Two-mode Rabi model with a Kerr term: bounds on ⟨σz⟩

A doublet (σz = ±1, σ₊ = σ₋† = |↑⟩⟨↓|) couples to untruncated oscillators a and b. In units of a's quantum,
H = a†a + b†b + σz + 0.2a†²a² + 0.1(ab + a†b†)(σ₊ + σ₋).
Enclose ⟨σz⟩ in the lowest of the states that H connects to |0,0,↓⟩ (no quanta in a, none in b).

Bounds are rounded outwards (lower ones down, upper ones up), and pivots are rounded down. Widths come from the printed numbers.

abσ₊ annihilates |0,0,↓⟩, and a†b†σ₊ and a†b†σ₋ alternately generate |0,0,↓⟩, |1,1,↑⟩, |2,2,↓⟩, |3,3,↑⟩, |4,4,↓⟩, …. In this chain d(n) = ⟨n|H|n⟩ and β(n) = ⟨n−1|H|n⟩², counting sites from 0.
|2j,2j,↓⟩: d(2j) = 2j + 2j − 1 + 0.2(2j)(2j−1) = 0.8j² + 3.6j − 1, β(2j) = 0.01(2j)².
|2j+1,2j+1,↑⟩: d(2j+1) = (2j+1) + (2j+1) + 1 + 0.2(2j+1)(2j) = 0.8j² + 4.4j + 3, β(2j+1) = 0.01(2j+1)².
Thus d = −1, 3, 3.4, 8.2, 9.4, 15, 17, 23.4, … and β = 0, 0.01, 0.04, 0.09, 0.16, 0.25, 0.36, 0.49, ….

The lowest state is a trial state for H + εσz, whose lowest level therefore obeys E(ε) ≤ E(0) + ε⟨σz⟩. So E(0) is needed from above, and E(±ε) from below. The state ψ = (200, −5) has Σψ² = 40025 and Σdψ² = −40000 + 75 = −39925, and the links subtract 2(1000√0.01) ≥ 200, so ⟨H⟩ ≤ (−39925 − 200)/40025 ≤ −1.0024. Its own value of σz, (−40000 + 25)/40025 ≈ −0.999, is no bound.

For ε = 0.05, d(2j) = 0.8j² + 3.6j − 1.05 and d(2j+1) = 0.8j² + 4.4j + 3.05. For any weight q > 0, a link can lower the energy by at most qψ(n)² + (β/q)ψ(n−1)², by a completed square. So H ≥ diag R, with R(n) = d(n) − q(n) − β(n+1)/q(n+1) and q(0) = 0. The weights q(2j) = 2(2j) and q(2j+1) = 2(2j+1) give
R(2j) = 0.8j² + 3.6j − 1.05 − 2(2j) − 0.005(2j+1) = 0.8j² − 0.41j − 1.055,
R(2j+1) = 0.8j² + 4.4j + 3.05 − 2(2j+1) − 0.005(2j+2) = 0.8j² + 0.39j + 1.04.
Beyond site 3, R(n) ≥ R(4) = 1.325 ≥ x = −1.0526, so there the pivots of H − x, eliminated inwards by p(n) = d(n) − x − β(n+1)/p(n+1), are at least q(n). From q(4) = 8, rounding down:
p(3): 9.3026 − 0.16/8 → 9.2826
p(2): 4.4026 − 0.09/9.2826 → 4.3929
p(1): 4.1026 − 0.04/4.3929 → 4.0934
p(0): 0.0026 − 0.01/4.0934 → 0.0001
All are positive, so E(0.05) ≥ −1.0526.

For ε = −0.05, d(2j) = 0.8j² + 3.6j − 0.95 and d(2j+1) = 0.8j² + 4.4j + 2.95. The same q gives R(2j) = 0.8j² − 0.41j − 0.955 and R(2j+1) = 0.8j² + 0.39j + 0.94. Beyond site 3, R(n) ≥ R(4) = 1.425 ≥ x = −0.9527, and from q(4) = 8:
p(3): 9.1027 − 0.16/8 → 9.0827
p(2): 4.4027 − 0.09/9.0827 → 4.3927
p(1): 3.9027 − 0.04/4.3927 → 3.8935
p(0): 0.0027 − 0.01/3.8935 → 0.0001
So E(−0.05) ≥ −0.9527.

Hence ⟨σz⟩ ≥ (−1.0526 + 1.0024)/0.05 = −1.004 (which is trivial) and ⟨σz⟩ ≤ (−1.0024 + 0.9527)/0.05 = −0.994. With more digits in the energies:
last site kept | ε | lower | upper | width/range of σz
1 | ±0.1 | −0.99887 | −0.99861 | 1.3e-4
1 | ±0.01 | −0.9994 | −0.9981 | 6.5e-4
1 | ±0.001 | −1.006 | −0.992 | 0.0070
3 | ±0.1 | −0.99881 | −0.99868 | 6.5e-5
3 | ±0.01 | −0.998753 | −0.998740 | 6.5e-6
3 | ±0.001 | −0.9987474 | −0.9987459 | 7.5e-7
5 | ±0.1 | −0.99881 | −0.99868 | 6.5e-5
5 | ±0.01 | −0.998753 | −0.998740 | 6.5e-6
5 | ±0.001 | −0.9987474 | −0.9987459 | 7.5e-7

The curvature −E″(0) ≈ 0.0013 adds about 0.0013|ε| to the width at small ε, while errors in the energies are divided by |ε|. From the row with last site 5 and ε = ±0.001, −0.9987474 ≤ ⟨σz⟩ ≤ −0.9987459.